Choosing moments to bound the energy of a C₂₂H₁₆ hydrocarbon with four hexagons in the Hubbard model

The molecule is C₂₂H₁₆, with the SMILES C=C(c1ccccc1)c1ccc2c(ccc3ccccc32)c1. Its 22 carbons, numbered in that order, have one π orbital each, and the 25 bonds are 1–2–…–8, 9–10–…–21, 2–9, 3–8, 9–22, 12–21, 13–22 and 16–21. The Hamiltonian is H = −t Σ hᵢⱼ + U Σ nᵢ↑nᵢ↓, where hᵢⱼ = Σσ (c†ᵢσ cⱼσ + h.c.) hops along a bond. Here t = 1 and U = 6, so energies are in units of t.

E₀ is the lowest energy of this finite lattice model with 22 π electrons. Which of nine families of constraints raise a lower bound on it most?

Bounds are rounded outwards (lower ones down, upper ones up). Unless stated otherwise, gaps and percentages come from the printed numbers.

The Hückel levels are ±2.466, ±2.246, ±1.968, ±1.647, ±1.475, ±1.211, ±1.131, ±1, ±0.843, ±0.608 and ±0.538, so 22 free electrons close a shell below a gap of 1.076, at a total of −30.27. With the interaction, the best determinant found, which breaks spin symmetry with |n↑ − n↓| up to 0.95, gives E₀ ≤ −8.028, and a matrix-product state of bond dimension 200 gives E₀ ≤ −10.296. Their difference, 2.268, serves as the correlation energy.

A ground state makes the matrix ⟨A†B⟩ positive semidefinite for A, B in any list of operators, and has ⟨A†(Σnᵢ − 22)⟩ = 0, so the least ⟨H⟩ under these conditions is a lower bound. The first list has 1, cᵢσ, nᵢ, nᵢ↑nᵢ↓, cᵢ↑cᵢ↓, the spins Sᵢ and their adjoints. Averaging over spin rotations, particle–hole conjugation and the symmetry (4↔8, 5↔7) leaves 893 unknown moments, and the bound is −30.266, which up to rounding is no better than dropping the interaction. No state has the optimal moments found. They make atom 2 empty, single and double with probabilities p₀ = 0.000, p₁ = 1.000 and p₂ = 0.000, for which Cauchy–Schwarz limits √(⟨h₁₂⟩² + ⟨h₂₃⟩² + ⟨h₂₉⟩²) to √(8p₁)(√p₀ + √p₂) = 0.00, yet they have √(1.682² + 0.751² + 0.756²) = 1.99.

At atom 2 the equations of motion are
  [c₂↑, H] = −c₁↑ − c₃↑ − c₉↑ + 6n₂↓c₂↑,
  [n₂↓c₂↑, H] = 6n₂↓c₂↑ − (n₂↓c₁↑ − S⁻₂c₁↓ + c†₁↓c₂↑c₂↓) − (n₂↓c₃↑ − S⁻₂c₃↓ + c†₃↓c₂↑c₂↓) − (n₂↓c₉↑ − S⁻₂c₉↓ + c†₉↓c₂↑c₂↓).
They suggest some of these nine candidates, each taken together with adjoints, spin-rotated images and i ↔ j:
- Hubbard operators: nᵢ↓cᵢ↑ on the 22 atoms
- bond hops: c†ᵢσ cⱼσ′ on the 25 bonds
- bond pairs: cᵢσ cⱼσ′ on the 25 bonds
- spin-dressed electrons: Sᶻᵢcⱼ↑ + S⁻ᵢcⱼ↓ on the 25 bonds
- charge-dressed electrons: nᵢcⱼ↑ on the 25 bonds
- spin twists: Sᵢ×Sⱼ on the 25 bonds
- two-site density matrices: ρ ⪰ 0 on the 25 bonds
- three-site density matrices: ρ ⪰ 0 on the 35 connected triples
- stationarity conditions: ⟨[H, A†B]⟩ = 0, true of any eigenstate, for A and B of the form cᵢ↑ or nᵢ↓cᵢ↑

Each round tries every candidate left. The table gives the share of the remaining gap that it closes, and the best is kept. A row ends when its family is kept, and too large means over 3500 moments. Nothing tried in round 4 reaches 2%, so we stop there. Figures for sets whose bounds aren't printed use unrounded values.

candidate | round 1 | round 2 | round 3 | round 4
Hubbard operators | 87%
bond hops | 82% | 0% | too large | too large
bond pairs | 56% | 0% | 0% | too large
spin-dressed electrons | 0% | 50%
charge-dressed electrons | 70% | 19% | too large | too large
spin twists | 0% | 0% | 23% | too large
two-site density matrices | 38% | 0% | 0% | 0%
three-site density matrices | 78% | 20% | 29%
stationarity conditions | 0% | 0% | 0.2% | too large

round | added | moments | largest block | seconds for the kept set | E₀ ≥ | gap/correlation energy
1 | Hubbard operators | 1176 | 40 | 1.0 | −12.870 | 113%
2 | spin-dressed electrons | 2421 | 84 | 6.1 | −11.589 | 57%
3 | three-site density matrices | 3329 | 84 | 22 | −11.216 | 41%

The spin-dressed electrons work together with the Hubbard operators: they raise the bound by under 0.001 in round 1, but by 1.281 in round 2. Once the Hubbard operators are in, the gain from bond hops falls from 16.390 to under 0.001. Leaving one family out of the final set multiplies its gap by 2.8 (Hubbard operators), 2.2 (spin-dressed electrons) and 1.41 (three-site density matrices).

Here are some uncertified moments of the optima found, beside the symmetry-averaged trial state's. Spin correlations are left out where the energy needn't fix them yet.

moment | round 1 | round 2 | round 3 | trial state
⟨n₁↑n₁↓⟩ | 0.032 | 0.036 | 0.040 | 0.041
⟨n₂↑n₂↓⟩ | 0.076 | 0.076 | 0.077 | 0.073
⟨n₃↑n₃↓⟩ | 0.076 | 0.077 | 0.080 | 0.077
⟨n₄↑n₄↓⟩ | 0.058 | 0.061 | 0.064 | 0.064
⟨n₅↑n₅↓⟩ | 0.062 | 0.063 | 0.065 | 0.064
⟨n₆↑n₆↓⟩ | 0.061 | 0.062 | 0.065 | 0.063
⟨n₉↑n₉↓⟩ | 0.076 | 0.077 | 0.079 | 0.077
⟨h₁₂⟩ | 0.930 | 0.933 | 0.950 | 0.995
⟨h₂₃⟩ | 0.734 | 0.641 | 0.609 | 0.506
⟨h₂₉⟩ | 0.734 | 0.646 | 0.612 | 0.510
⟨h₃₄⟩ | 0.836 | 0.810 | 0.816 | 0.789
⟨h₄₅⟩ | 0.913 | 0.876 | 0.877 | 0.831
⟨h₅₆⟩ | 0.900 | 0.855 | 0.855 | 0.818
⟨h₉,₁₀⟩ | 0.829 | 0.787 | 0.778 | 0.739
⟨S₁·S₂⟩ | – | −0.528 | −0.514 | −0.558
⟨S₂·S₃⟩ | – | −0.296 | −0.192 | −0.149
⟨S₂·S₉⟩ | – | −0.299 | −0.192 | −0.152
⟨S₃·S₄⟩ | – | −0.406 | −0.345 | −0.351
⟨S₄·S₅⟩ | – | −0.458 | −0.402 | −0.393
⟨S₅·S₆⟩ | – | −0.443 | −0.385 | −0.384

With the multipliers checked in interval arithmetic, the families kept give −11.216 ≤ E₀ ≤ −10.296. For other values of U, here is the bracket with the first list and Hubbard operators. Adding the bond pairs, spin twists, two-site density matrices or stationarity conditions closes under 0.5% of it in each case.

U | 1 | 2 | 4 | 8 | 16
E₀ ≤ | −25.128 | −20.734 | −14.204 | −7.976 | −4.135
E₀ ≥ | −25.379 | −21.586 | −16.288 | −10.536 | −5.925